A band-filling lower bound for the Kondo lattice model on the honeycomb lattice at n = 1

Spin-½ electrons move on an infinite two-dimensional lattice with sites A and B in each cell. Each site i also has a localized spin ½, labelled i′. Each cell's bonds, with the far end's cell offset in brackets, are A–B, B–A(1,0), B–A(0,1). Each site has three bonds.

  H = −Σ_bonds t T_ij + Σ_sites J_K S_i·S_i′,

with T_ij = Σ_σ (c†_iσ c_jσ + h.c.), n_i = n_i↑ + n_i↓ and S_i the spin at i. Here t = 1 and J_K = 4. There is n = 1 electron per site, and e is the ground-state energy per site. How well does Pauli's principle for composite fermions bound e?

Bounds are rounded outwards (lower ones down, upper ones up). Gaps and percentages come from the printed numbers.

All sites are equivalent, so a ground state averaged over lattice symmetries and spin rotations has ⟨n_iσ⟩ = 1/2. Let F_i = (S_i′·σ)c_i, with σ the Pauli matrices, and y = S_i·S_i′. Summed over spin, c†F = 2y and F†F = (3/4)n_i − 2y. The mean anticommutators are 1 for c and 3/4 − 2⟨y⟩ for F, with no cross term, and ⟨y⟩ ≥ −3/4 makes the latter at most 9/4. For any μ and λ, H − (μ − 3λ/4)N is a quadratic form in (c, F), and each level ε of the hopping matrix gives it the block [[ε − μ, 1 + λ/2], [1 + λ/2, λ]]. Since 0 ≤ A†A ≤ {A, A†} for any sum A of these operators, the matching block of occupations lies between 0 and diag(1, 9/4). Its least energy f is the sum of the negative eigenvalues of that diagonal matrix times the form's block. They solve E² − τE + D = 0, with τ the product's trace and D its determinant. With both spins,
  e ≥ μ − 0.75λ + 2 avg f(ε),
where avg is the mean over the levels.

At wave vector k the levels solve ε² − 3 − 2 cos k₁ − 2 cos k₂ − 2 cos(k₁ − k₂) = 0. Let w sum the products of t over the walks of j steps from A to each site. By j:
    1: 1 on B(−1,0), B(0,−1), B. Σw² = 3.
    2: 3 on A; 1 on A(−1,0), A(−1,1), A(0,−1), A(0,1), A(1,−1), A(1,0). Σw² = 15.
    3: 5 on B(−1,0), B(0,−1), B; 2 on B(−1,−1), B(−1,1), B(1,−1); 1 on B(−2,0), B(−2,1), B(0,−2), B(0,1), B(1,−2), B(1,0). Σw² = 93.
    4: 15 on A; 8 on A(−1,0), A(−1,1), A(0,−1), A(0,1), A(1,−1), A(1,0); 2 on A(−2,1), A(−1,−1), A(−1,2), A(1,−2), A(1,1), A(2,−1); 1 on A(−2,0), A(−2,2), A(0,−2), A(0,2), A(2,−2), A(2,0). Σw² = 639.
    5: 31 on 3 sites; 18 on 3 sites; 11 on 6 sites; 3 on 6 sites; 2 on 3 sites; 1 on 6 sites. Σw² = 4653.
    6: 93 on A; 60 on 6 sites; 24 on 6 sites; 15 on 6 sites; 3 on 12 sites; 1 on 6 sites. Σw² = 35169.
The moment M_j = avg ε^j is (−1)^j w at the start, and M_2j = Σw². So M_2 = 3, M_4 = 15, M_6 = 93 and M_8 = 639, and odd ones vanish.

A site's |t| add up to 3, so x = ε/3 lies in [−1, 1], and any polynomial p(x) ≤ f there gives a bound. It suffices that p ≤ 0, p ≤ τ and p² − τp + D ≥ 0, which exact root isolation confirms. The mean of x^j is M_j/3^j.
  μ = −0.8, λ = 0.4: τ = ε + 1.7, D = 0.9ε − 2.52, p = −0.584x² + 1.539x − 0.956, and −1.1 + 2(−0.956 − 0.584 × 1/3) gives e ≥ −3.4014.
  μ = −0.8, λ = 0.4: τ = ε + 1.7, D = 0.9ε − 2.52, p = 0.048x⁴ − 0.033x³ − 0.608x² + 1.546x − 0.954, and −1.1 + 2(−0.954 − 0.608 × 1/3 + 0.048 × 5/27) gives e ≥ −3.3956.
  μ = −0.8, λ = 0.4: τ = ε + 1.7, D = 0.9ε − 2.52, p = −0.06x⁶ − 0.035x⁵ + 0.122x⁴ + 0.01x³ − 0.625x² + 1.538x − 0.952, and −1.1 + 2(−0.952 − 0.625 × 1/3 + 0.122 × 5/27 − 0.06 × 31/243) gives e ≥ −3.3908.
For the last, with each entry rounded from its exact value:
ε | τ | D | roots | f | p
−3 | −1.300 | −5.220 | −3.025, 1.725 | −3.025 | −3.028
−2.25 | −0.550 | −4.545 | −2.425, 1.875 | −2.425 | −2.425
−1.5 | 0.200 | −3.870 | −1.870, 2.070 | −1.870 | −1.871
−0.75 | 0.950 | −3.195 | −1.374, 2.324 | −1.374 | −1.375
0 | 1.700 | −2.520 | −0.951, 2.651 | −0.951 | −0.952
0.75 | 2.450 | −1.845 | −0.604, 3.054 | −0.604 | −0.606
1.5 | 3.200 | −1.170 | −0.331, 3.531 | −0.331 | −0.332
2.25 | 3.950 | −0.495 | −0.122, 4.072 | −0.122 | −0.126
3 | 4.700 | 0.180 | 0.039, 4.661 | 0 | −0.002

Upper bounds come from trial states. Uncorrelated sites, filled at random so as to minimize just the on-site terms, have energy −3. A Fermi sea among frozen local spins (hardly any net spin) gives e ≤ −1.9099. Separate strips holding 13/15 of the bonds, in matrix-product states of bond dimension 120, give e ≤ −3.2203. A gap is the distance from a lower bound to −3.2203, relative to the energy −3 + 3.2203 = 0.2203 gained over the uncorrelated sites.

Higher degrees use longer walks:
highest degree allowed | μ | λ | lower bound | gap | seconds
2 | −0.8 | 0.4 | −3.4014 | 82% | 0.2
4 | −0.8 | 0.4 | −3.3956 | 80% | 0.2
6 | −0.8 | 0.4 | −3.3908 | 77% | 0.1
8 | −0.84 | 0.41 | −3.3874 | 76% | 0.1
12 | −0.83 | 0.4 | −3.3863 | 75% | 0.2
16 | −0.84 | 0.41 | −3.3862 | 75% | 0.3
24 | −0.84 | 0.41 | −3.3859 | 75% | 0.5

Bounding the two parts of H separately gives −1.5761 for the free band (at degree 24) and −3 for the on-site term, or −4.5761 together, a gap of 615%. The table's last row closes 88% of that. With λ = 0, which leaves out the identity for F†F, degree 24 gives −3.4471 in place of −3.3859.

Anderson's bound instead spreads one cell of H over equivalent terms of an operator h on the sites A00 B00 A01 A10, numbered from 1, and takes its lowest level over all particle numbers. Sites are named by position, so B10 is site B of cell (1,0). The best weights round to
  h = −3(T_12 + T_23 + T_24)/3 + 0.15(S_1·S_1′ + S_3·S_3′ + S_4·S_4′)/3 + 7.85 S_2·S_2′.
With 0, 1, 2, … electrons the lowest levels are about 0.00, −6.36, −6.47, −6.503, −6.537, −6.503, −6.47, −6.36, 0.00. The proved minimum gives e ≥ −6.5370/2 = −3.2685.
Below, J_K varies, and new upper bounds are from mean-field states or uncorrelated sites.
J_K | separate parts | degree 24 | cluster | upper bound
1 | −2.3261 | −1.7551 | −1.8054 | −1.6005
2 | −3.0761 | −2.1882 | −2.1046 | −1.6715
4 | −4.5761 | −3.3859 | −3.2685 | −3.2203
8 | −7.5761 | −6.1886 | −6.1270 | −6.0000
16 | −13.5761 | −12.0898 | −12.0628 | −12.0000
The cluster beats the degree-24 bound at J_K = 2, 4, 8 and 16.

Result: −3.2685 ≤ e ≤ −3.2203, a gap of 22%. The lower bound comes from the cluster, as worked above.